Symmetry sectors of the t–J model on a star with four arms

The bonds ⟨ij⟩ are 1–2, 1–3, 1–4, 1–5. N electrons, at most one to a site, hop with amplitude −t and interact by Σ J(Sᵢ·Sⱼ − nᵢnⱼ/4). Enclose the lowest eigenvalue E₀, and find its symmetry, for
  (a) N = 2; t = 1; J = 2
  (b) N = 2; t = 1; J = 4
  (c) N = 2; t = 1; J = 6

The distance from E₀ to the levels of any other sector is rounded down.

(a) Label an empty site 0, and order the creation operators by site, ↑ before ↓. A symmetry relabels them, and reordering gives a sign. Take Sᶻ = 0, which every multiplet has. Split the 20 states by their signs under the site swap (2 3)(4 5), the site swap (2 4)(3 5) and ↑ ↔ ↓. In a sector, the amplitudes of a few configurations fix the rest, and each row below gives Hψ at one of them.

Sector (+ + +), on ↑↓000: one level, 0.

Sector (+ + −), on ↑↓000, 0↑↓00, 0↑0↓0, 0↑00↓: [[−2, −1, −1, −1], [−2, 0, 0, 0], [−2, 0, 0, 0], [−2, 0, 0, 0]]. Its characteristic polynomial is x⁴ + 2x³ − 6x² = x²(x² + 2x − 6). The lowest root is −1 − √7 ≈ −3.6458.

Sector (+ − +), on ↑↓000, 0↑0↓0, 0↑00↓: [[0, 1, 1], [2, 0, 0], [2, 0, 0]]. Each diagonal entry, less the sizes of the rest of its row, gives the start of a Gershgorin disc: −2, −2, −2. So no level is below −2.

Sector (+ − −), on ↑↓000, 0↑↓00: [[−2, −1], [−2, 0]]. Gershgorin's discs start at −3, −2. So no level is below −3.

Sector (− + +), on ↑↓000, 0↑↓00, 0↑00↓: [[0, 1, 1], [2, 0, 0], [2, 0, 0]]. Gershgorin's discs start at −2, −2, −2. So no level is below −2.

Sector (− + −), on ↑↓000, 0↑0↓0: [[−2, −1], [−2, 0]]. Gershgorin's discs start at −3, −2. So no level is below −3.

Sector (− − +), on ↑↓000, 0↑↓00, 0↑0↓0: [[0, 1, 1], [2, 0, 0], [2, 0, 0]]. Gershgorin's discs start at −2, −2, −2. So no level is below −2.

Sector (− − −), on ↑↓000, 0↑00↓: [[−2, −1], [−2, 0]]. Gershgorin's discs start at −3, −2. So no level is below −3.

So E₀ = −1 − √7 ≈ −3.6458, in sector (+ + −). Every level of the other sectors is at least 0.64 higher. Under ↑ ↔ ↓, total spin S has the sign (−1)^(N/2 − S), and only S = 0 and 1 occur. The spin is 0.

(b) Split the 20 states by their signs under the site swap (2 3)(4 5), the site swap (2 4)(3 5) and ↑ ↔ ↓.

Sector (+ + +), on ↑↓000: one level, 0.

Sector (+ + −), on ↑↓000, 0↑↓00, 0↑0↓0, 0↑00↓: [[−4, −1, −1, −1], [−2, 0, 0, 0], [−2, 0, 0, 0], [−2, 0, 0, 0]]. Its polynomial is x⁴ + 4x³ − 6x² = x²(x² + 4x − 6). The lowest root is −2 − √10 ≈ −5.1623.

Sector (+ − +), on ↑↓000, 0↑0↓0, 0↑00↓: [[0, 1, 1], [2, 0, 0], [2, 0, 0]]. Gershgorin's discs start at −2, −2, −2. So no level is below −2.

Sector (+ − −), on ↑↓000, 0↑↓00: [[−4, −1], [−2, 0]]. Gershgorin's discs start at −5, −2. So no level is below −5.

Sector (− + +), on ↑↓000, 0↑↓00, 0↑00↓: [[0, 1, 1], [2, 0, 0], [2, 0, 0]]. Gershgorin's discs start at −2, −2, −2. So no level is below −2.

Sector (− + −), on ↑↓000, 0↑0↓0: [[−4, −1], [−2, 0]]. Gershgorin's discs start at −5, −2. So no level is below −5.

Sector (− − +), on ↑↓000, 0↑↓00, 0↑0↓0: [[0, 1, 1], [2, 0, 0], [2, 0, 0]]. Gershgorin's discs start at −2, −2, −2. So no level is below −2.

Sector (− − −), on ↑↓000, 0↑00↓: [[−4, −1], [−2, 0]]. Gershgorin's discs start at −5, −2. So no level is below −5.

So E₀ = −2 − √10 ≈ −5.1623, in sector (+ + −). Every level of the other sectors is at least 0.16 higher. The spin is 0.

(c) Split the 20 states by their signs under the site swap (2 3)(4 5), the site swap (2 4)(3 5) and ↑ ↔ ↓.

Sector (+ + +), on ↑↓000: one level, 0.

Sector (+ + −), on ↑↓000, 0↑↓00, 0↑0↓0, 0↑00↓: [[−6, −1, −1, −1], [−2, 0, 0, 0], [−2, 0, 0, 0], [−2, 0, 0, 0]]. Its polynomial is x⁴ + 6x³ − 6x² = x²(x² + 6x − 6). The lowest root is −3 − √15 ≈ −6.8730.

Sector (+ − +), on ↑↓000, 0↑0↓0, 0↑00↓: [[0, 1, 1], [2, 0, 0], [2, 0, 0]]. Gershgorin's discs start at −2, −2, −2. So no level is below −2.

Sector (+ − −), on ↑↓000, 0↑↓00: [[−6, −1], [−2, 0]]. Its polynomial is x² + 6x − 2. The lowest root is −3 − √11 ≈ −6.3166.

Sector (− + +), on ↑↓000, 0↑↓00, 0↑00↓: [[0, 1, 1], [2, 0, 0], [2, 0, 0]]. Gershgorin's discs start at −2, −2, −2. So no level is below −2.

Sector (− + −), on ↑↓000, 0↑0↓0: [[−6, −1], [−2, 0]]. Its polynomial is that of (+ − −).

Sector (− − +), on ↑↓000, 0↑↓00, 0↑0↓0: [[0, 1, 1], [2, 0, 0], [2, 0, 0]]. Gershgorin's discs start at −2, −2, −2. So no level is below −2.

Sector (− − −), on ↑↓000, 0↑00↓: [[−6, −1], [−2, 0]]. Its polynomial is that of (+ − −).

So E₀ = −3 − √15 ≈ −6.8730, in sector (+ + −). Every level of the other sectors is at least 0.55 higher. The spin is 0.